64 particles with the Coulomb repulsion 1/r in a periodic 2D cell

64 identical classical particles lie in a periodic cell of area 64, which is a square. They and their images interact by v(r) = 1/r, in a uniform neutralizing background. Enclose e₀, the least value of the energy per particle e.

Bounds, including those on the frustration, are rounded outwards (lower ones down, upper ones up) after allowing for numerical error, which can move even a round value. Gaps come from the printed bounds.

The edges are 8, 8, and the wave exp(2πik·x) with indices (n₁ n₂) has k² = q/64, where q = n₁² + n₂². Take Ewald's split v = s + w with s = erfc(√π r)/r, and let a hat denote the Fourier transform. Then e = b + ½ Σ s(r) + ½ Σ m ŵ(k). The first sum is over a particle's partners and images, averaged over particles, and the second over k ≠ 0, with m = |Σ exp(2πik·x)|²/4096. The constant is b = [−ŝ(0) − w(0)]/2 = −2. Both sums are nonnegative, so e₀ ≥ −2.0001.

A Bravais lattice fits if its reciprocal basis has integer indices with determinant ±64. The best found are:
basis | q | first three r (partners) | ½ Σ s | ½ Σ m ŵ | e, at most
(8 0) (4 8) | 64, 80 | 1 (2), 1.118 (4), 1.803 (4) | 0.02127 | 0.02127 | −1.95746
(8 0) (3 8) | 64, 73 | 1 (2), 1.068 (2), 1.179 (2) | 0.02180 | 0.02180 | −1.95640
(7 4) (2 −8) | 65, 68 | 1.008 (2), 1.031 (2), 1.231 (2) | 0.022602 | 0.022602 | −1.95479
(5 6) (4 −8) | 61, 80 | 0.976 (2), 1.118 (2), 1.152 (2) | 0.02265 | 0.02265 | −1.95470
None of 304 numerical descents beats the first.

Following Delsarte and Yudin, move a function g(x) = Σ g_k cos(2πk·x)/64 from the first sum to the second. Both stay nonnegative if g lies below s summed over images and g_k ≥ −ŵ(k), and the bound rises by [g₀ − g(0)]/2. Linear programs find g, and Taylor bounds on boxes prove the inequality. Gaps are relative to the 0.0425 between b and the upper bound. Unused waves have g_k = 0, so their ½ Σ m ŵ is dropped, which is listed for the best trial on the same scale. The relaxed (dual) optimum can give an unused wave an impossible m ≤ −0.002, and the first with k² < 5.5 is named.
q up to | waves | lower bound | gap | dropped | violated | seconds
20 | 68 | −1.9965 | 92% | 50% | m(4 3) = −0.35 | 0.2
41 | 136 | −1.9848 | 64% | 50% | m(6 3) = −0.39 | 0.3
68 | 220 | −1.9808 | 55% | 21% | m(6 6) = −0.012 | 0.5
137 | 436 | −1.96073 | 7.7% | under 0.1% | m(12 0) = −0.20 | 0.9
212 | 672 | −1.96014 | 6.3% | under 0.1% | m(14 5) = −0.024 | 1.3
320 | 1004 | −1.96009 | 6.2% | under 0.1% | m(15 10) = −0.031 | 2.2
So −1.96009 ≤ e₀ ≤ −1.95746.

Some waves of the best certificate, with m averaged over those related by symmetry (uncertified; 0 means zero within the solvers' tolerance):
indices | number | q | k | ŵ | ŵ + g_k | m, relaxed | m, trial
(1 0) | 4 | 1 | 0.125 | 6.03 | 6.07 | 0 | 0
(1 1) | 4 | 2 | 0.177 | 3.72 | 3.75 | 0 | 0
(2 0) | 4 | 4 | 0.250 | 2.12 | 2.15 | 0 | 0
(6 4) | 8 | 52 | 0.901 | 0.0265 | 0.00868 | 0 | 0
(7 2) | 8 | 53 | 0.910 | 0.0248 | 0.00753 | 0 | 0
(7 3) | 8 | 58 | 0.952 | 0.0179 | 0.0034 | 0 | 0
(6 5) | 8 | 61 | 0.976 | 0.0147 | 0.0019 | 0 | 0
(8 0) | 4 | 64 | 1.000 | 0.0122 | 0.00029 | 0 | 0.50
(7 4) | 8 | 65 | 1.008 | 0.0114 | 0.00051 | 0 | 0
(8 1) | 8 | 65 | 1.008 | 0.0114 | 3.9×10⁻⁵ | 0 | 0
(8 2) | 8 | 68 | 1.031 | 0.00948 | 0 | 0.11 | 0
(6 6) | 4 | 72 | 1.061 | 0.00740 | 0 | 0.21 | 0
(8 3) | 8 | 73 | 1.068 | 0.00695 | 0 | 0.20 | 0
(7 5) | 8 | 74 | 1.075 | 0.00654 | 0 | 0.15 | 0
(8 4) | 8 | 80 | 1.118 | 0.00454 | 0 | 0.043 | 0.50
(9 0) | 4 | 81 | 1.125 | 0.00427 | 0 | 0.17 | 0
(9 1) | 8 | 82 | 1.132 | 0.00402 | 0 | 0.065 | 0
(7 6) | 8 | 85 | 1.152 | 0.00336 | 0.00043 | 0 | 0
(9 2) | 8 | 85 | 1.152 | 0.00336 | 0.00012 | 0 | 0
(8 5) | 8 | 89 | 1.179 | 0.00264 | 0.00071 | 0 | 0
Over all waves, and from unrounded values, the trial's ½ Σ (ŵ + g_k) m is 11% of the gap, with 11% from (8 0), and its pairs' s − g is the rest.

The infinite triangular crystal has e = −1.960516. This cell provably frustrates it, by between 0.00042 and 0.0031 per particle.